Ground-state bootstrap of a ring of double wells with one diagonal

On the whole of ℝ⁴, with ħ = 1, H = ½(p_x² + p_y² + p_z² + p_w²) + V and
  V = −2(x² + y² + z² + w²) + 0.5(x⁴ + y⁴ + z⁴ + w⁴) + (x²w² + x²y² + x²z² + y²z² + z²w²).
Bound the ground energy E₀ on both sides.

Bounds, including derived ones, are rounded outwards (lower ones down, upper ones up). Widths, growth factors and percentages come from the printed numbers, and keep two significant digits.

Expanded, V = 0.5x⁴ + x²y² + x²z² + x²w² + 0.5y⁴ + y²z² + 0.5z⁴ + z²w² + 0.5w⁴ − 2x² − 2y² − 2z² − 2w². The ground state is invariant under w → −w, z → −z, y → −y, x → −x, (y, w) → (w, y) and (x, z) → (z, x). The partial derivatives of V are
  V_x = 2x³ + 2xy² + 2xz² + 2xw² − 4x
  V_y = 2x²y + 2y³ + 2yz² − 4y
  V_z = 2x²z + 2y²z + 2z³ + 2zw² − 4z
  V_w = 2x²w + 2z²w + 2w³ − 4w
Stationarity, ⟨[H, O]⟩ = 0, gives
  O = xp_x: ⟨p_x²⟩ = 2⟨x⁴⟩ + 2⟨x²y²⟩ + 2⟨x²z²⟩ + 2⟨x²w²⟩ − 4⟨x²⟩
  O = yp_y: ⟨p_y²⟩ = 2⟨x²y²⟩ + 2⟨y⁴⟩ + 2⟨y²z²⟩ − 4⟨y²⟩
So E₀ = ⟨ε⟩, with ε = 1.5x⁴ + 3x²y² + 3x²z² + 3x²w² + 1.5y⁴ + 3y²z² + 1.5z⁴ + 3z²w² + 1.5w⁴ − 4x² − 4y² − 4z² − 4w².

Every state has ⟨O†O⟩ ≥ 0, and the ground state also has ⟨O†[H, O]⟩ ≥ 0, as O cannot lower its energy. For O = ∂_x + W, with a polynomial W, these are ⟨P⟩ ≥ 0 and ⟨N⟩ ≥ 0, where
  P = xV_x + W² − W_x, N = ½V_xx − 2WV_x + 0.5|∇W|², and likewise in the other variables.

From below:
  O = ∂_x + 1.3x: P₁ = 2x⁴ + 2x²y² + 2x²z² + 2x²w² − 2.31x² − 1.3
  O = ∂_y + 0.3y: P₂ = 2x²y² + 2y⁴ + 2y²z² − 3.91y² − 0.3
  O = ∂_z + 1.3z: P₃ = 2x²z² + 2y²z² + 2z⁴ + 2z²w² − 2.31z² − 1.3
  O = ∂_w + 0.3w: P₄ = 2x²w² + 2z²w² + 2w⁴ − 3.91w² − 0.3
  ε − 0.5P₁ − 0.5P₂ − 0.5P₃ − 0.5P₄ = 0.5x⁴ + x²y² + x²z² + x²w² + 0.5y⁴ + y²z² + 0.5z⁴ + z²w² + 0.5w⁴ − 2.845x² − 2.045y² − 2.845z² − 2.045w² + 1.6
This equals −2.65 + 0.3x²y² + 0.3y²z² + 0.3x²w² + 0.3z²w² + vᵀGv, where the positive pivots of G's Gaussian elimination show that it is a sum of squares:
  v = (w², y², x² + z², 1), G = [0.5, 0, 0.35, −1.0225; 0, 0.5, 0.35, −1.0225; 0.35, 0.35, 0.5, −1.4225; −1.0225, −1.0225, −1.4225, 4.25], pivots ≈ 0.50, 0.50, 0.010, 0.060
Hence E₀ ≥ −2.65.

From above:
  O = ∂_x + 2.5x: N₅ = −10x⁴ − 10x²y² − 10x²z² − 10x²w² + 23x² + y² + z² + w² + 1.125
  O = ∂_y + 1.5y: N₆ = −6x²y² − 6y⁴ − 6y²z² + x² + 15y² + z² − 0.875
  O = ∂_z + 2.5z: N₇ = −10x²z² − 10y²z² − 10z⁴ − 10z²w² + x² + y² + 23z² + w² + 1.125
  O = ∂_w + 1.5w: N₈ = −6x²w² − 6z²w² − 6w⁴ + x² + z² + 15w² − 0.875
  −ε − 0.153N₅ − 0.254N₆ − 0.153N₇ − 0.254N₈ = 0.03x⁴ + 0.054x²y² + 0.06x²z² + 0.054x²w² + 0.024y⁴ + 0.054y²z² + 0.03z⁴ + 0.054z²w² + 0.024w⁴ − 0.18x² − 0.116y² − 0.18z² − 0.116w² + 0.10025
This equals −0.2 + 0.018x²y² + 0.018y²z² + 0.018x²w² + 0.018z²w² + vᵀGv:
  v = (w², y², x² + z², 1), G = [0.024, 0, 0.018, −0.058; 0, 0.024, 0.018, −0.058; 0.018, 0.018, 0.03, −0.09; −0.058, −0.058, −0.09, 0.30025], pivots ≈ 0.024, 0.024, 0.0030, 0.017
Hence E₀ ≤ 0.2.

Give weight 1 to x, y, z and w and weight 2 to each momentum. Both conditions, for all O up to a total weight, and stationarity, for products of two such O, form a semidefinite program in the moments. Its least and greatest ⟨H⟩ bound E₀, and its duals are checked exactly. The width between the bounds is relative to the zero-point energy, E₀ − min V ≈ 3.39.

constraints | free moments | lower | upper | width | seconds
⟨V⟩ with position moments only | 7 | −4.0001 | none | — | 0.05
weight 2, without ⟨O†[H, O]⟩ ≥ 0 | 7 | −2.55 | none | — | 0.1
weight 2 (19 operators) | 7 | −2.55 | 0.17 | 0.80 | 0.1
weight 3 (55 operators) | 18 | −0.686 | −0.01 | 0.20 | 0.5
weight 4 (140 operators) | 39 | −0.6092 | −0.46 | 0.044 | 2
weight 5 (316 operators) | 79 | −0.607132 | −0.6046 | 7.5×10⁻⁴ | 6
weight 6 (660 operators) | 148 | −0.6070950 | −0.607075 | 5.9×10⁻⁶ | 34

Trial states give E₀ ≤ −0.49 (Hartree product) and E₀ ≤ −0.6070934 (26 oscillator states a variable). The bootstrap's upper bound passes the first at weight 5.

With constraints left out at weight 5, each bound's distance from the opposite end of the best interval, [−0.6070950, −0.6070934], grows by the factor in brackets:

restriction | lower | upper
no product of two momenta | −0.6091 (×52) | −0.47 (×55)
no O above weight 2 mixes variables | −1.36 (×20000) | 0.10 (×280)
⟨O†[H, O]⟩ ≥ 0 only to weight 4, stationarity kept | −0.6092 (×55) | −0.46 (×59)
⟨O†O⟩ only to weight 4 | −0.60736 (×6.9) | −0.566 (×16)
no O of weight 5 acts on y or w | −0.6091 (×52) | −0.47 (×55)

The same constraints bound other means. The further columns are uncertified.

mean of | certified at weight 5 | a loose optimum at weight 2, without ⟨O†[H, O]⟩ ≥ 0 | Hartree product state
x² | [0.43062, 0.43123] | 0.37 | 0.39
y² | [0.7280, 0.7296] | 1.53 | 0.71
x²y² | [0.25679, 0.25721] | 0 within 10⁻⁴ | 0.28
y²w² | [0.5674, 0.5710] | 3.14 | 0.50
x⁴ | [0.5051, 0.5064] | 0.81 | 0.41
p_x² | [0.65267, 0.65335] | 0.67 | 0.66

The covariance of x² and y² is in [−0.0579, −0.0562], so they are anticorrelated. A Gaussian with variances 0.41, 0.54, 0.41 and 0.54 gives E₀ ≤ −0.294, above the best upper bound by 9.2% of the zero-point energy. The harmonic approximation min V + ½Σω, with min V ≈ −4 and ω ≈ 2, 2, 2.83, 2.83, gives 0.83, which is provably too high.